The second electron miniband of a GaAs/AlGaAs superlattice with seven layers in 25 nm

At zero in-plane momentum, an electron's envelope u(z) has H = −(d/dz) p (d/dz) + V, with p = (38.1/m) meV nm² for a relative mass m. These model layers repeat without end:

layer | material | d (nm) | V (meV) | m
1 | Al0.4Ga0.6As | 2.5 | 330 | 0.1
2 | GaAs | 4 | 0 | 0.067
3 | Al0.4Ga0.6As | 2.5 | 330 | 0.1
4 | GaAs | 5 | 0 | 0.067
5 | Al0.4Ga0.6As | 2.5 | 330 | 0.1
6 | GaAs | 6 | 0 | 0.067
7 | Al0.1Ga0.9As | 2.5 | 85 | 0.075

Enclose miniband 2 for all Bloch vectors, in meV.

All bounds are rounded outwards (lower ones down, upper ones up). Widths, gaps and percentages come from the printed bounds.

A free (Neumann) cut lets u jump, so it can only lower the levels. A hard (Dirichlet) one forces u = 0, and can only raise them. Neither leaves any dependence on the Bloch vector. Cutting all seven interfaces leaves boxes with levels V + p(jπ/d)², from j = 0 if free and j = 1 if hard. Here p ≈ 381.0, 568.7, 381.0, 568.7, 381.0, 568.7, 508.0 and pπ²/d² ≈ 601.7, 350.8, 601.7, 224.5, 601.7, 155.9, 802.2. Rounded outwards, the free levels start 0, 0, 0 and the hard ones 156, 225, 351.

Cutting through the middles of layers 1, 3 and 5 leaves three wells.

between layers | lowest free levels ≥ | lowest hard levels ≤
1 and 3 | 89.59 | 129.72
3 and 5 | 70.71, 273.81 | 97.40, 399.27
5 and 1 | 48.99, 175.03 | 57.34, 214.81

Sorted, these put miniband 2 in [70.71, 97.40] and miniband 3 above 89.59, which doesn't separate them.

Each level is certified by a count. A layer's solution with end values u and w gives ⟨H − E⟩ = a(u² + w²) − 2buw, where q = √(|E − V|/p), a = pq cot qd and b = pq/sin qd (hyperbolic if E < V). Adding these forms gives an exact Schur complement, a cyclic matrix in which neighbouring interfaces couple by −b (the last by +b if u is antiperiodic). So the levels below E number Σ ⌊qd/π⌋, over layers with E > V, plus that matrix's negative pivots (Wittrick–Williams).

By Floquet theory the bottom of miniband 2 is the second antiperiodic level. At E = 80.88, with p and q unrounded in the later columns:

layer | E − V | q | qd | a | b
1 | −249.12 | 0.8086 | 2.022 | 319.085 | 83.069
2 | 80.88 | 0.3771 | 1.509 | 13.370 | 214.876
3 | −249.12 | 0.8086 | 2.022 | 319.085 | 83.069
4 | 80.88 | 0.3771 | 1.886 | −69.851 | 225.549
5 | −249.12 | 0.8086 | 2.022 | 319.085 | 83.069
6 | 80.88 | 0.3771 | 2.263 | −177.726 | 278.531
7 | −4.12 | 0.0901 | 0.225 | 206.622 | 201.493

From the interface before layer 1, the diagonal is 525.707, 332.455, 332.455, 249.234, 249.234, 141.359, 28.896 and the corner entry 201.493. These rounded entries have pivots 526, 319, 188, 213, 9.8, −560, 2.3, of the same signs as the exact ones, so the count is 0 + 1 = 1 and the bottom is above 80.88.

The top of miniband 2 is the second periodic level. At E = 81.65:

layer | E − V | q | qd | a | b
1 | −248.35 | 0.8074 | 2.018 | 318.662 | 83.210
2 | 81.65 | 0.3789 | 1.516 | 11.884 | 215.806
3 | −248.35 | 0.8074 | 2.018 | 318.662 | 83.210
4 | 81.65 | 0.3789 | 1.895 | −72.324 | 227.292
5 | −248.35 | 0.8074 | 2.018 | 318.662 | 83.210
6 | 81.65 | 0.3789 | 2.274 | −182.511 | 282.385
7 | −3.35 | 0.0812 | 0.203 | 205.984 | 201.811

From the interface before layer 1, the diagonal is 524.646, 330.546, 330.546, 246.338, 246.338, 136.151, 23.473 and the corner entry −201.811. These rounded entries have pivots 525, 317, 184, 209, −1.2, 5705, −1.1, of the same signs as the exact ones, so the count is 0 + 2 = 2 and the top is below 81.65.

Bisecting on the same count gives the levels for each choice of cut:

cut at | bottom ≥ | top ≤ | excess over the last row's width | time
every interface | 0 | 225 | 3.0×10⁴% | –
every barrier | 70.71 | 97.40 | 3430% | 0.2 s
middle of layer 1 only | 80.44 | 81.80 | 80% | 52 ms on average
middle of layer 2 only | 79.55 | 83.30 | 396% | –
middle of layer 3 only | 77.0 | 90.1 | 1633% | –
middle of layer 4 only | 79.0 | 106.2 | 3498% | –
middle of layer 5 only | 74.9 | 86.5 | 1434% | –
middle of layer 6 only | 63.0 | 108.3 | 5892% | –
middle of layer 7 only | 80.69 | 83.28 | 243% | –
no cut | 80.889 | 81.645 | – | 40 ms

The free cut in layer 5 loses about 6.0 at the bottom. Adding γu² just after it and subtracting γu² just before it changes nothing in the uncut crystal, but makes the bound 79.105 at γ = −170, 80.889 at γ = −340 and 61.428 at γ = −680 meV nm. These γ are chosen from the uncut crystal's edge state, as about half, once and twice its p(du/dz)/u ≈ −339 there.

With no cut, the bottom is also at most 80.890 and the top at least 81.644, so the width lies in [0.754, 0.756]. Miniband 1 ends in [52.435, 52.436], so the gap below lies in [28.453, 28.455]. Miniband 3 starts in [108.736, 108.737], so the gap above lies in [27.091, 27.093].